Is Seidl's plan optimal for three electrons with a softened Coulomb repulsion?

On a continuous line, the unit cells from x = 0 to 11 have constant densities ρ = A 0.25, B 0.35, C 0.5, D 0.45, E 0.45, F 0.35, G 0.25, H 0.15, J 0.1, K 0.1, L 0.05. Pairs at distance d repel with w = 1/√(d² + 4). V is the least mean repulsion of any plan, a joint distribution of the 3 positions with density ρ.

Bounds on V are rounded outwards (lower ones down, upper ones up), and percentages come from the printed numbers. Numbers after “at least” are rounded down, and those after “within” up, as is the constant κ.

With ∫xρ = 12.5 and ∫x²ρ = 70.200, the mean d² of a pair is at most (70.200 − 156.25/3) ≈ 18.12, which would need a fixed centre of mass. As w is falling and convex in d², V ≥ 0.637.

The running totals of ρ are 0.25, 0.6, 1.1, 1.55, 2, 2.35, 2.6, 2.75, 2.85, 2.95, 3. Seidl's plan puts particles where they reach t, t + 1 and t + 2, for t uniform in (0, 1), moving linearly through
t | positions | repulsion, at the unrounded positions
0 | 0, 2.8, 5 | 0.813
0.1 | 0.4, 3, 5.29 | 0.824
0.25 | 1, 3.33, 5.71 | 0.842
0.35 | 1.29, 3.56, 6 | 0.842
0.55 | 1.86, 4, 6.8 | 0.819
0.6 | 2, 4.11, 7 | 0.814
0.75 | 2.3, 4.44, 8 | 0.752
0.85 | 2.5, 4.67, 9 | 0.696
0.95 | 2.7, 4.89, 10 | 0.652
1 | 2.8, 5, 11 | 0.613
Integrating over t gives V ≤ 0.7862596. The plan would be optimal if w were convex in d, but w is concave below d ≈ 1.41. The tangent at d = 2.55 stays under w down to 0, and using it on that stretch makes w convex and gives V ≥ 0.7847196. The two differ because neighbours come within 2.12.

A plan on cell centres becomes a continuous one, with the same distances, when all particles slide together across their cells. This one gives V ≤ 0.7967:
probability | cells | d | repulsion, rounded
0.1 | ACF | 2, 5, 3 | 0.35355 + 0.18570 + 0.27735 = 0.81660
0.15 | ADF | 3, 5, 2 | 0.27735 + 0.18570 + 0.35355 = 0.81660
0.1 | BDF | 2, 4, 2 | 0.35355 + 0.22361 + 0.35355 = 0.93071
0.2 | BDG | 2, 5, 3 | 0.35355 + 0.18570 + 0.27735 = 0.81660
0.05 | BEG | 3, 5, 2 | 0.27735 + 0.18570 + 0.35355 = 0.81660
0.15 | CEH | 2, 5, 3 | 0.35355 + 0.18570 + 0.27735 = 0.81660
0.1 | CEJ | 2, 6, 4 | 0.35355 + 0.15811 + 0.22361 = 0.73527
0.1 | CEK | 2, 7, 5 | 0.35355 + 0.13736 + 0.18570 = 0.67661
0.05 | CEL | 2, 8, 6 | 0.35355 + 0.12127 + 0.15811 = 0.63293

For a lower bound, take any plan and round each coordinate up or down at random, independently and without bias, to a mesh of spacing h. That adds a variance of h²/6 on average, so if w″ ≤ κ the repulsion rises by at most κh²/6 for each pair, or κh²/2 in all. Here w″ peaks at d² = 6, and κ = 0.0253 suffices. Whatever the plan, each cell's weight goes equally to its ends, giving node occupations m. So for any potential u on the nodes, the rounded plan costs at least the mesh bound, Σmu + min(repulsion − Σu), minimized over all their configurations. For h = 1, with an optimal u rounded:
x = 0, 1, 2, 3, 4, 5, 6, 7, 8, 9, 10, 11: m = 0.125, 0.3, 0.425, 0.475, 0.45, 0.4, 0.3, 0.2, 0.125, 0.1, 0.075, 0.025; u = 0.1837, 0.2978, 0.4119, 0.5088, 0.5088, 0.4864, 0.3723, 0.2582, 0.1768, 0.1023, 0.0437, 0
Rounded down, Σmu is 1.15149 and the minimum is −0.36231, with particles at 0, 3 and 5.

Finer meshes, with upper bounds from sliding plans across cells of side h (the best of which stands for V in gap/V), give
h | nodes | mesh bound | κh²/2, rounded up | V ≥ | V ≤ | gap/V | time
1 | 12 | 0.7891 | 0.0127 | 0.7764 | 0.7967 | 2.6% | <0.01 s
1/2 | 23 | 0.7864 | 0.0032 | 0.7832 | 0.7895 | 0.80% | <0.01 s
1/4 | 45 | 0.78640 | 0.00080 | 0.78560 | 0.78693 | 0.17% | 0.01 s
1/8 | 89 | 0.78626 | 0.00020 | 0.78606 | 0.78645 | 0.050% | 0.09 s
1/16 | 177 | 0.786268 | 0.000050 | 0.786218 | 0.786300 | 0.010% | 0.3 s
1/32 | 353 | 0.7862595 | 0.0000124 | 0.7862471 | 0.7862712 | 0.0031% | 2 s

The best of these bounds are 0.7862471 ≤ V ≤ 0.7862596, so Seidl's plan is within 0.0016%, but not proved optimal. Changing the range in w = 1/√(d² + s), and taking the better of the mesh h = 1/16 and the bounds from Seidl's plan:
s | V ≥ | V ≤ | Seidl's plan | which is
0.25 | 0.9601 | 0.9602 | 0.9602 | optimal, as the tangent at d = 0.64 leaves w unchanged at all its distances
1 | 0.9142 | 0.9143 | 0.9143 | optimal, as the tangent at d = 1.28 leaves w unchanged at all its distances
9 | 0.662998 | 0.663044 | 0.663977 | too high by at least 0.14%
36 | 0.42331 | 0.42333 | 0.42764 | too high by at least 1.0%